Relaxation rate of a facilitated spin chain

In equilibrium the sites of an infinite chain independently hold 0 or 1, with probabilities 1/5 and 4/5. Site i is redrawn at rate 1 if at least one of the sets {i − 1, i + 1}, {i − 1, i + 3} and {i + 2, i + 3} holds only 1's, and is frozen otherwise. Bound the generator's gap Δ.

All bounds are rounded outwards (lower ones down, upper ones up). The percentage width comes from the printed bounds.

Minus the generator is H = Σhᵢ, where hᵢ = g(1 − average over site i), and the rate g depends on the context, which is written with a dot for that site. A site with 111 on its right is always mobile, so that string can spread to free any site, and only constants are invariant.

On 2 free sites (in parentheses) between fixed ones, the nonzero blocks of H are
0(00,01)011 (and 7 more with this spectrum): [[4,−4], [−1,1]]/5, eigenvalues 0, 1
0(00,01,10,11)110 (and 1 more with this spectrum): [[4,0,−4,0], [0,4,0,−4], [−1,0,5,−4], [0,−1,−1,2]]/5, characteristic polynomial x(x − 1)(5x² − 10x + 4), eigenvalues 0, (5 − √5)/5, 1, (5 + √5)/5
0(00,01,10,11)111 (and 2 more with this spectrum): [[8,−4,−4,0], [−1,5,0,−4], [−1,0,5,−4], [0,−1,−1,2]]/5, eigenvalues 0, 1 (×2), 2
1(01,10,11)001 (and 2 more with this spectrum): [[4,0,−4], [0,4,−4], [−1,−1,2]]/5, eigenvalues 0, 4/5, 6/5

On 3 free sites, the slowest blocks of H are
0(000,001,010,011,100,101,110,111)110: [[4,0,−4,0,0,0,0,0], [0,8,0,−4,0,−4,0,0], [−1,0,5,−4,0,0,0,0], [0,−1,−1,6,0,0,0,−4], [0,0,0,0,4,0,−4,0], [0,−1,0,0,0,5,0,−4], [0,0,0,0,−1,0,5,−4], [0,0,0,−1,0,−1,−1,3]]/5, characteristic polynomial x(x − 1)²(5x² − 10x + 4)(25x³ − 100x² + 115x − 32), eigenvalues 0, 0.409, (5 − √5)/5, 1 (×2), (5 + √5)/5, …
0(001,010,011,101,110,111)100 (and 1 more with this spectrum): [[4,0,0,−4,0,0], [0,4,−4,0,0,0], [0,−1,5,0,0,−4], [−1,0,0,5,0,−4], [0,0,0,0,4,−4], [0,0,−1,−1,−1,3]]/5, characteristic polynomial x(5x − 3)(x − 1)(5x − 8)(25x² − 45x + 16), eigenvalues 0, (9 − √17)/10, 3/5, 1, (9 + √17)/10, …

A short certificate, checked exactly, is M = 0.25{h₁,h₂} + 0.1{h₂,h₃} + 0.25{h₃,h₄} + 0.4{h₄,h₅} + 0.25{h₁,h₃} + 0.4{h₂,h₄} + 0.35{h₃,h₅} + 0.61{h₁,h₄} + 0.39{h₂,h₅} + {h₁,h₅} + ΣᵢΣ_P aᵢ(P) Pᵢ ≥ 0, where h = ΣP, with one projector P for each context:
context | a₁, a₂, a₃, a₄, a₅ | 1 − Σa
0·011 | 0.25, 0.22, 0.1, 0.2, 0.11 | 0.12
0·111 | 0.45, 0.3, 0.35, 0.1, −0.32 | 0.12
1·001 | 0.04, 0.3, 0.01, 0.38, 0.15 | 0.12
1·011 | 0.3, 0.22, 0.05, 0.15, 0.16 | 0.12
1·100 | 0.1, 0.2, 0.1, 0.25, 0.23 | 0.12
1·101 | 0.2, 0, 0.2, 0.25, 0.23 | 0.12
1·110 | 0.02, 0.12, 0.07, 0.37, 0.3 | 0.12
1·111 | 0.05, 0, 0, 0.4, 0.43 | 0.12
The anticommutators have total weight 1 at each distance up to 4, as in H², and farther terms commute and have products ≥ 0. So the translates of M add up to at most H² − 0.12H, and Δ ≥ 0.12.

Upper bounds. A test function Σₓe^(ikx)uₓ gives Δ ≤ f/S, its Dirichlet form over its variance, per site. Below, [w] is 1 where the string w occurs and 0 elsewhere. For u = [000000] at k = 0, f sums probability × rate × |change|² over one direction of each move that contributes: 00000(1→0)011 64/1953125 × 1/5 × 4; 00000(1→0)111 256/1953125 × 1/5 × 1; 10000(1→0)011 256/1953125 × 1/5 × 1. S is the Fourier sum of the covariances at all distances, and both come from unrounded values. The best few distinct bounds from each length of string, with k the best multiple of π/2 or π/3 for each u:
u | mean | covariance at distance 0, 1, … | k | S | f | Δ ≤
[0] | 1/5 | 4/25 | 0 | 4/25 | 448/3125 | 112/125
[01] | 4/25 | 84/625, −16/625 | π | 116/625 | 2688/15625 | 672/725
[10] | 4/25 | 84/625, −16/625 | π | 116/625 | 2944/15625 | 736/725
[101] | 16/125 | 0.112, −256/15625, 64/15625 | π | 2384/15625 | 11392/78125 | 712/745
[111] | 64/125 | 0.250, 0.147, 0.0655 | 0 | 2112/3125 | 2368/3125 | 37/33
[0000] | 1/625 | 0.00160, 0.000317, 24/390625, 4/390625 | 0 | 928/390625 | 768/390625 | 24/29
[00000] | 1/3125 | 0.000320, 0.0000639, 0.0000127, 2.46×10⁻⁶, … | 0 | 0.0004788 | 0.0003932 | 0.822
[000000] | 1/15625 | 0.0000640, 0.0000128, 2.56×10⁻⁶, 5.08×10⁻⁷, … | 0 | 23424/244140625 | 768/9765625 | 50/61
Optimizing u on 2, 3, 7, 9 sites (2, 4, 64, 256 parameters, 0.4 s) gives Δ ≤ 0.846, 0.834, 0.393, 0.361 at k = 0.

Lower bounds. Let εₘ be the least nonzero level of m consecutive terms with the worst fixed boundary. Terms more than 3 apart commute, so their products are ≥ 0, and ‖h‖ ≤ 1. Squaring the block and adding its translates, as Knabe did, then gives Δ ≥ (mεₘ − 3²)/(m − 3), which no length below makes positive. More flexibly, a semidefinite program makes Σᵢⱼhᵢhⱼ/(m − |i − j|) − γΣhᵢ/m + Y⊗1 − 1⊗Y ≥ 0 on the block, where Y acts on the excited states of m − 1 terms, within each class of strings that they connect. Over all translates Y cancels and only distant products are missing, so H² ≥ γH and Δ ≥ γ.
m | largest matrix | εₘ ≥ | that boundary | unknowns in Y | γ | seconds
4 | 16 | 0.3687 | 0…011 | 225 | 0.0262 | 0.3
5 | 32 | 0.3384 | 0…011 | 1065 | 0.282 | 1
6 | 64 | 0.3363 | 0…001 | 4481 | 0.293 | 20
7 | 128 | 0.3363 | 0…010 | – | not run | 0.1
8 | 256 | 0.3108 | 0…011 | – | not run | 0.4

What mattered at m = 5. Each version of that inequality is limited by a worst block state (uncertified), whose products at distance 0, 1, … add up to about the best γ, in units of its energy. With Y = 0 it has 34, 19, 16, 19, 12% of its energy on successive terms, whereas Y forces equal shares.
version | % of its energy in the leading contexts | products by distance | γ
Y = 0 | 0·111: 31, 0·011: 19, 1·101: 15, 1·011: 15, the rest: 20 | 1.000, −0.083, −0.326, −0.885, 0.001 | none
no products beyond distance 3 | 0·011: 49, 1·001: 28, 1·110: 20, 1·100: 2, the rest: 1 | 1.0000, −0.2546, 0.0024, −0.6697 | 0.0780
full | 1·111: 27, 0·011: 24, 0·111: 20, 1·011: 10, the rest: 19 | 1.000, 0.004, −0.316, −0.426, 0.020 | 0.282

So 0.293 ≤ Δ ≤ 0.361, a width of 19% of the upper bound.